Does a stack of four dielectric layers reflect at every angle up to 90°?

An infinite stack of period 1 has thicknesses d = 0.4, 0.3, 0.2 and 0.1 and permittivities ε = 2.5, 16, 20 and 8. Let ν be the period over the vacuum wavelength, and λ = (2πν)². Light that has angle θ in vacuum obeys −(p u′)′ = λ w u, with p = 1 and w = ε − sin²θ for TE waves, or p = 1/ε and w = 1 − sin²θ/ε for TM waves. The first gap runs from ν₁ to ν₂. Is any frequency in it for both polarizations and all θ ≤ 90°?

Bounds are rounded outwards (lower ones down, upper ones up). Percentages come from the printed numbers.

As θ grows w falls, so by min–max every edge rises, and only ν₂ at 0° and ν₁ at 90° matter. At 0° the two polarizations have the same bands, so start there with TE. The edges are the two lowest antiperiodic eigenvalues λⱼ = 1/xⱼ, and by Hadamard's theorem the period's transfer matrix has (2 + tr T)/4 = Π(1 − λxⱼ). A layer with r = d/p, m = wd and φ² = λrm multiplies (u, pu′) by [[cos φ, r sin φ/φ], [−λm sin φ/φ, cos φ]]. The running product T is a power series with exact rational coefficients, shown here cut short and rounded:

through layer | r | m | T₁₁ | T₁₂ | T₂₁ | T₂₂
1 | 0.4 | 1 | 1 − 0.2λ + 0.0066667λ² | 0.4 − 0.026667λ | −λ + 0.066667λ² | 1 − 0.2λ + 0.0066667λ²
2 | 0.3 | 4.8 | 1 − 1.22λ + 0.32907λ² | 0.7 − 0.44667λ | −5.8λ + 2.8987λ² | 1 − 2.84λ + 0.82587λ²
3 | 0.2 | 4 | 1 − 2.78λ + 1.5781λ² | 0.9 − 1.3213λ | −9.8λ + 10.632λ² | 1 − 6.04λ + 4.1485λ²
4 | 0.1 | 0.8 | 1 − 3.8λ + 2.7659λ² | 1 − 1.9627λ | −10.6λ + 13.259λ² | 1 − 6.8λ + 5.4571λ²

The full, unrounded product has
(2 + tr T)/4 ≈ 1 − 2.65 λ + 2.05573 λ² − 0.621944 λ³ + 0.100328 λ⁴ − 0.0100679 λ⁵ + …

The xⱼ are the Green's operator's eigenvalues, all positive, and Newton's identities give its traces sₙ = Σ xⱼⁿ:
s₁ = Σr Σm/4 = 1×10.6/4 = 2.65
s₂ ≈ 2.65 s₁ − 2.05573 × 2 ≈ 2.91104
s₃ ≈ 2.65 s₂ − 2.05573 s₁ + 0.621944 × 3 ≈ 4.13240
s₄ ≈ 2.65 s₃ − 2.05573 s₂ + 0.621944 s₁ − 0.100328 × 4 ≈ 6.21339
s₅ ≈ 2.65 s₄ − 2.05573 s₃ + 0.621944 s₂ − 0.100328 s₁ + 0.0100679 × 5 ≈ 9.56536

Since x₁ ≤ s₁, ν₁ ≥ 0.0977 (Lyapunov, Krein). The ratio sₙ/sₙ₋₁ bounds x₁ from below, being a weighted mean of the xⱼ. Likewise the roots of (s₃ − xs₂)(s₅ − xs₄) = (s₄ − xs₃)² are Ritz values, and bound x₁ and x₂ from below. From these s₂ to s₅, x² − 2.1460x + 0.91192 ≈ 0, so x₁ ≥ 1.5622 and x₂ ≥ 0.583. Each leaves less of s₅ for the other: x₁⁵ + x₂⁵ ≤ s₅, with x₂ ≤ x₁, gives x₁ ≤ 1.5687 and x₂ ≤ 0.765. The exact traces confirm all four. Without rounding, in terms of ν = 1/(2π√x), and ending at other traces, against a true gap of about 0.06919 (uncertified, from the roots of 2 + tr T):

last trace | ν₁ | ν₂ | share of the gap proved
1 | ≥ 0.0977 | ≥ 0.138 | none
2 | [0.121, 0.152] | ≥ 0.144 | none
3 | [0.1256, 0.1336] | ≥ 0.152 | 26.6%
4 | [0.1266, 0.1290] | [0.162, 0.308] | 47.7%
5 | [0.12707, 0.12734] | [0.182, 0.209] | 79.0%
6 | [0.127142, 0.127161] | [0.1931, 0.1981] | 95.3%
7 | [0.1271479, 0.1271492] | [0.19580, 0.19659] | 99.2%
8 | [0.1271482, 0.1271484] | [0.19625, 0.19638] | 99.9%
9 | [0.1271482, 0.1271484] | [0.196322, 0.196343] | 99.98%

For TM at 90°:

through layer | r | m | T₁₁ | T₁₂ | T₂₁ | T₂₂
1 | 1 | 0.24 | 1 − 0.12λ + 0.0024λ² | 1 − 0.04λ | −0.24λ + 0.0096λ² | 1 − 0.12λ + 0.0024λ²
2 | 4.8 | 0.28125 | 1 − 1.947λ + 0.46462λ² | 5.8 − 2.371λ | −0.52125λ + 0.26863λ² | 1 − 1.0763λ + 0.23387λ²
3 | 4 | 0.19 | 1 − 4.412λ + 2.5672λ² | 9.8 − 9.3867λ | −0.71125λ + 0.86070λ² | 1 − 2.5583λ + 1.2570λ²
4 | 0.8 | 0.0875 | 1 − 5.016λ + 3.4170λ² | 10.6 − 11.786λ | −0.79875λ + 1.2727λ² | 1 − 3.4508λ + 2.1781λ²

The full, unrounded product has
(2 + tr T)/4 ≈ 1 − 2.1166875 λ + 1.39877 λ² − 0.363702 λ³ + 0.0504628 λ⁴ − 0.00435336 λ⁵ + …

s₁ = Σr Σm/4 = 10.6×0.79875/4 = 2.1166875
s₂ ≈ 2.1166875 s₁ − 1.39877 × 2 ≈ 1.68283
s₃ ≈ 2.1166875 s₂ − 1.39877 s₁ + 0.363702 × 3 ≈ 1.69237
s₄ ≈ 2.1166875 s₃ − 1.39877 s₂ + 0.363702 s₁ − 0.0504628 × 4 ≈ 1.79632
s₅ ≈ 2.1166875 s₄ − 1.39877 s₃ + 0.363702 s₂ − 0.0504628 s₁ + 0.00435336 × 5 ≈ 1.96201

From these s₂ to s₅, x² − 1.6481x + 0.58999 ≈ 0, so x₁ ≥ 1.1224 and x₂ ≥ 0.525. Then x₁ ≤ 1.1397 and x₂ ≤ 0.711. The exact traces confirm all four. Without rounding, in terms of ν = 1/(2π√x), and ending at other traces, against a true gap of about 0.053347:

last trace | ν₁ | ν₂ | share of the gap proved
1 | ≥ 0.109 | ≥ 0.154 | none
2 | [0.139, 0.179] | ≥ 0.166 | none
3 | [0.145, 0.159] | ≥ 0.169 | 18.7%
4 | [0.1479, 0.1536] | [0.175, 0.359] | 40.1%
5 | [0.1490, 0.1503] | [0.188, 0.220] | 70.7%
6 | [0.14943, 0.14954] | [0.1996, 0.2050] | 93.8%
7 | [0.1494668, 0.1494753] | [0.20231, 0.20312] | 99.0%
8 | [0.1494696, 0.1494704] | [0.20274, 0.20287] | 99.9%
9 | [0.1494699, 0.1494700] | [0.202806, 0.202824] | 99.98%

So ν₁ at 90° lies in [0.1494699, 0.1494700] for TM, and nine traces likewise put it in [0.13142, 0.13143] for TE, against [0.196322, 0.196343] for ν₂ at 0°. Hence 0.1494700 < ν < 0.196322 is in the gap throughout, which is 68% of the gap proved at 0°.